Ising model on the square lattice, with J₁, J₃, J₅ and J₆

The infinite square lattice consists of the integer points (x, y), with metric R² = x² + y². Each site has a spin σ = ±1, and H = Σ J σᵢσⱼ, counting each pair once, with couplings labelled by symmetry class.

class | R² | example | pairs per site
1 | 1 | (0,0) to (1,0) | 2
3 | 4 | (0,0) to (2,0) | 2
5 | 8 | (0,0) to (2,2) | 2
6 | 9 | (0,0) to (3,0) | 2

Bound the ground-state energy per site, E₀, for (J₁, J₃, J₅, J₆) = (−3, −1, 1, 1), (−20, 18, 7, 5), (−4, 1, 1, 1) and (−5, 3, 2, 2).

With spatial averages C = ⟨σᵢσⱼ⟩, the energy per site is E = 2J₁C₁ + 2J₃C₃ + 2J₅C₅ + 2J₆C₆. An inequality that holds in every state of a small cluster can be averaged over all the cluster's symmetry images. That makes it a linear constraint on these moments in any configuration, periodic or not. Below, a, b, c, … are the values on a cluster's sites, in order, and brackets give the classes of their pairs. Each step adds a constraint that the last optimum violates, and minimizes E again. The steps were picked from a wider search, with the final certificate known.

For (−3, −1, 1, 1), E = −6C₁ − 2C₃ + 2C₅ + 2C₆. Term by term, E ≥ −12 at the moments (C₁, C₃, C₅, C₆) = (1, 1, −1, −1).
On the straight row a (0,0), b (1,0), c (3,0) [ab in class 1; bc in 3; ac in 6], ⟨(a−b+c)²⟩ = 3 − 2C₁ − 2C₃ + 2C₆ ≥ 1, as the sum is odd, so L₁ = 1 − C₁ − C₃ + C₆ ≥ 0. It was −2 at the last optimum; now linear programming gives E ≥ −8 at (1, 1, −1, 1).
On the right triangle a (0,0), b (2,0), c (0,2) [ab, ac in 3; bc in 5], (b+c−a)² ≥ 1 gives L₂ = 1 − 2C₃ + C₅ ≥ 0. It was −2, but (1, 0, −1, 0) still reaches −8.
On (0,0), (1,0), (2,0) [ab, bc in 1; ac in 3], (a−b+c)² ≥ 1 gives L₃ = 1 − 2C₁ + C₃ ≥ 0. It was −1; now E ≥ −6 at (1/2, 0, −1, −1/2).
On a (1,2), b (0,2), c (2,0), d (−1,0) [ab in 1; bc, da in 5; cd in 6], one of a = b, b ≠ c, c ≠ d, d ≠ a must fail. Their failure rates obey (1 − C₁)/2 + 2(1 + C₅)/2 + (1 + C₆)/2 ≥ 1, or L₄ = 2 − C₁ + 2C₅ + C₆ ≥ 0. It was −1; now E ≥ −28/5 at (3/5, 1/5, −3/5, −1/5).
On a (0,−1), b (−1,0), c (0,0), d (1,0), e (2,0), f (0,1), g (0,2) [ac, bc, cd, cf, de, fg in 1; ab, ad, bf, df in a further class 2, with R² = 2; af, bd, ce, cg in 3; ae, bg, dg, ef in a further class 4, with R² = 5; eg in 5; ag, be in 6], ⟨(a+b−c−d+2e−f+2g)²⟩ = 13 − 8C₁ − 12C₃ + 8C₅ + 8C₆ ≥ 1, so L₅ = 3 − 2C₁ − 3C₃ + 2C₅ + 2C₆ ≥ 0. It was −2/5; now E ≥ −16/3 at (2/3, 1/3, −1/3, 0).
The certificate is E + 16/3 = (2/3)L₁ + (2/3)L₂ + 2L₃ + (2/3)L₅, in which no term is negative. From above, a search of periodic cells suggests σ = −1 only where y ≡ 0, 1, 2 mod 6 (6-site cell). Per cell 2 of 12, 4 of 12, 8 of 12 and 6 of 12 pairs are antiparallel, which matches the optimum, so E₀ = −16/3.
Relative to the ordering energy (a uniformly random configuration’s energy minus this one’s), 16/3, the gap went 125%, 50%, 50%, 13%, 5.0%, 0, and dropping one constraint reopens it to 13% (L₁), 13% (L₂), 31% (L₃) or 5.0% (L₅). For general couplings the multipliers are (−2J₁ − 4J₃ − 8J₅)/3 on L₁, (−2J₁ − 4J₃ − 2J₅ − 6J₆)/3 on L₂, −J₁ − J₆ on L₃ and (J₁ + 2J₃ + 4J₅ + 3J₆)/3 on L₅. Varying J₅ alone, the proof holds for 1/2 ≤ J₅ ≤ 5/4. Below 1/2 the structure is beaten by σ = +1 everywhere, with moments (1, 1, 1, 1).

For (−20, 18, 7, 5), E = −40C₁ + 36C₃ + 14C₅ + 10C₆. With L₁ to L₅, E ≥ −53 at (0, −1, −1/2, −1).
On the sites of L₂, (a+b+c)² ≥ 1 gives L₆ = 1 + 2C₃ + C₅ ≥ 0. It was −3/2; now E ≥ −40 at (1/3, −1/3, −1/3, −1).
On the sites of L₅, ⟨(a+b+c−d+2e−f+2g)²⟩ = 13 − 8C₁ + 4C₃ + 8C₅ + 8C₆ ≥ 1, so L₇ = 3 − 2C₁ + C₃ + 2C₅ + 2C₆ ≥ 0. It was −2/3; now E ≥ −38 at (1/4, −1/2, 0, −1).
On the sites of L₁, (a+b+c)² ≥ 1 gives L₈ = 1 + C₁ + C₃ + C₆ ≥ 0. It was −1/4; now E ≥ −262/7 at (2/7, −3/7, −1/7, −6/7).
On a (1,−1), b (0,0), c (1,0), d (2,0), e (−1,1), f (0,1), g (1,1), k (2,1), l (3,1), m (0,2), o (1,2), p (2,2), r (1,3), add these lines, whose means follow the arrows:
  −(ac + bc + bf + cd + cg + dk + ef + fg + fm + gk + go + kl + kp + mo + op + or) → −16C₁
  4(ag + eg + gl + gr) + 3(co + fk) + bd + bm + dp + mp → 26C₃
  4(ae + al + er + lr) + bp + dm → 18C₅
  3(ao + cr + ek + fl) → 12C₆
  bg + dg + gm + gp − (cf + ck + fo + ko) → 0, in class 2
  af + ak + ce + cl + eo + fr + kr + lo − (bk + bo + cm + cp + df + do + fp + km) → 0, in class 4
Over 2¹³ states the least sum is −24, so L₉ = 12 − 8C₁ + 13C₃ + 9C₅ + 6C₆ ≥ 0. It was −16/7; now E ≥ −34 at (2/9, −5/9, 1/9, −2/3).
On the sites of L₉, add:
  −(ac + bc + bf + cd + dk + ef + fm + kl + kp + mo + op + or) → −12C₁
  3(ag + eg + gl + gr) + 2(bd + bm + dp + mp) + co + fk → 22C₃
  3(ae + al + er + lr) + 2(bp + dm) → 16C₅
  2(ao + cr + ek + fl) → 8C₆
  af + ak + ce + cl + eo + fr + kr + lo − (bk + bo + cm + cp + df + do + fp + km) → 0, in class 4
Over 2¹³ states the least sum is −18, so L₁₀ = 9 − 6C₁ + 11C₃ + 8C₅ + 4C₆ ≥ 0. It was −2/9; now E ≥ −305/9 at (5/18, −4/9, 1/9, −5/6).
The certificate is E + 305/9 = (265/18)L₃ + (4/3)L₈ + (10/9)L₉ + (1/2)L₁₀. Take σ = −1 only where 6x − y ≡ 0, 1, 2, 5, 6, 9, 10, 11, 15, 16, 17, 21, 22, 25, 26, 30, 31, 32 mod 36 (36-site cell). Per cell 26 of 72, 52 of 72, 32 of 72 and 66 of 72 pairs are antiparallel, which matches the optimum, so E₀ = −305/9.
Relative to the ordering energy, 305/9, the gap went 56%, 18%, 12%, 10%, 0.33%, 0, and dropping one constraint reopens it to 83% (L₃), 2.3% (L₈), 0.82% (L₉) or 0.33% (L₁₀). The simpler choice of σ = −1 only at (0,−1), (−1,0), (0,0), (1,0), (−1,1), (0,1), (1,1), (1,2), (2,2), with periods (3,3), (3,−3) (18-site 3√2×3√2 cell) has moments (1/3, −1/3, 1/9, −1), so the certificate's nonzero term is L₁₀ = 2/9, and it lies (1/2)·(2/9) = 1/9 above the lower bound.

For (−4, 1, 1, 1), E = −8C₁ + 2C₃ + 2C₅ + 2C₆. With L₁ to L₁₀, E ≥ −6 at (1/2, 0, −1/2, −1/2).
On (0,0), (1,1), (2,2) [ab, bc in 2; ac in 5], (a−b+c)² ≥ 1 gives 1 + C₅ − 2C₂ ≥ 0. On a (0,0), b (1,0), c (2,0), d (0,1), e (0,2) [ab, ad, bc, de in 1; bd in 2; ac, ae in 3; be, cd in 4; ce in 5], ⟨(a−b+c−d+e)²⟩ = 5 − 8C₁ + 4C₃ + 2C₅ + 2C₂ − 4C₄ ≥ 1, so 2 − 4C₁ + 2C₃ + C₅ + C₂ − 2C₄ ≥ 0. On a (0,−2), b (−2,0), c (0,0), d (1,0), e (0,1) [cd, ce in 1; de in 2; ac, bc in 3; ad, be in 4; ab in 5; ae, bd in 6], ⟨(a+b−c+d+e)²⟩ = 5 − 4C₁ − 4C₃ + 2C₅ + 4C₆ + 2C₂ + 4C₄ ≥ 1, so 2 − 2C₁ − 2C₃ + C₅ + 2C₆ + C₂ + 2C₄ ≥ 0. Adding these three cancels C₂ and C₄ and leaves L₁₁ = 5 − 6C₁ + 3C₅ + 2C₆ ≥ 0. It was −1/2; now E ≥ −121/21 at (19/42, −2/21, −1/3, −9/14).
On the centred square a (0,0), b (2,0), c (1,1), d (0,2), e (2,2) [ac, bc, cd, ce in 2; ab, ad, be, de in 3; ae, bd in 5], ⟨(a+b−c+d+e)²⟩ = 5 + 8C₃ + 4C₅ − 8C₂ ≥ 1, so 1 + 2C₃ + C₅ − 2C₂ ≥ 0. On a (0,−2), b (−2,0), c (0,0), d (1,0), e (0,1) [cd, ce in 1; de in 2; ac, bc in 3; ad, be in 4; ab in 5; ae, bd in 6], ⟨(a+b−c+d+e)²⟩ = 5 − 4C₁ − 4C₃ + 2C₅ + 4C₆ + 2C₂ + 4C₄ ≥ 1, so 2 − 2C₁ − 2C₃ + C₅ + 2C₆ + C₂ + 2C₄ ≥ 0. On a (0,0), b (1,0), c (2,0), d (0,1), e (2,1), f (0,2), g (2,2) [ab, ad, bc, ce, df, eg in 1; bd, be in 2; ac, af, cg, de, fg in 3; ae, bf, bg, cd, dg, ef in 4; ag, cf in 5], ⟨(a−b+c−d−e+f+g)²⟩ = 7 − 12C₁ + 10C₃ + 4C₅ + 4C₂ − 12C₄ ≥ 1, so 3 − 6C₁ + 5C₃ + 2C₅ + 2C₂ − 6C₄ ≥ 0. Adding these three with weights 5, 6 and 2 cancels C₂ and C₄ and leaves L₁₂ = 23 − 24C₁ + 8C₃ + 15C₅ + 12C₆ ≥ 0. It was −4/3; now E ≥ −17/3 at (1/2, 0, −1/3, −1/2).
The certificate is E + 17/3 = (11/21)L₁ + (41/21)L₃ + (13/42)L₁₁ + (1/14)L₁₂. Take σ = −1 only where 2x − y ≡ 0, 1, 2, 3, 4, 5 mod 12 (12-site cell). Per cell 6 of 24, 12 of 24, 16 of 24 and 18 of 24 pairs are antiparallel, which matches the optimum, so E₀ = −17/3.
Relative to the ordering energy, 17/3, the gap went 5.9%, 1.7%, 0, and dropping one constraint reopens it to 4.5% (L₁), 54% (L₃), 1.8% (L₁₁) or 1.7% (L₁₂). For general couplings the multipliers are (33J₆ − 3J₁ − 6J₃ − 28J₅)/21 on L₁, (12J₃ − 15J₁ − 28J₅ − 3J₆)/21 on L₃, (28J₅ − 15J₁ − 30J₃ − 45J₆)/42 on L₁₁ and (J₁ + 2J₃ + 3J₆)/14 on L₁₂. Varying J₆ alone, the proof holds for 2/3 ≤ J₆ ≤ 58/45. Below 2/3 the structure is beaten by σ = −1 only where y ≡ 0, 1 mod 4 (4-site cell), with moments (1/2, 0, −1, 1/2).

For (−5, 3, 2, 2), E = −10C₁ + 6C₃ + 4C₅ + 4C₆. With L₁ to L₁₂, E ≥ −9 at (39/98, −10/49, −1/7, −79/98).
On a cluster of 13 sites, optimized weights (not listed), checked on all 2¹³ states, give L₁₃ = 36 − 38C₁ + 13C₃ + 21C₅ + 20C₆ ≥ 0. It was −44/49; now E ≥ −242/27 at (10/27, −7/27, −1/27, −8/9).
The certificate is E + 242/27 = L₁ + (59/27)L₃ + (17/54)L₉ + (1/18)L₁₃. Take σ = −1 only at (0,−1), (−1,0), (0,0), (1,0), (−1,1), (0,1), (1,1), (1,2), (2,2), with periods (3,3), (3,−3) (18-site 3√2×3√2 cell). Per cell 12 of 36, 24 of 36, 16 of 36 and 36 of 36 pairs are antiparallel, and the moments are (1/3, −1/3, 1/9, −1), so −242/27 ≤ E₀ ≤ −80/9. The gap, (1/18)·(4/3) = 2/27, comes from L₁₃ = 4/3. The search did not close it.
Relative to the ordering energy, 80/9, the gap went 1.3%, 0.83%, and dropping one constraint widens it to 1.7% (L₁), 41% (L₃), 1.3% (L₉) or 1.3% (L₁₃). The simpler choice of σ = −1 only where 2x − y ≡ 0, 1, 2, 3, 4, 5 mod 12 (12-site cell) has moments (1/2, 0, −1/3, −1/2), so the certificate's nonzero term is L₉ = 2, and it lies (17/54)·2 = 17/27 above the lower bound.

The searches whose results were kept took 2 s.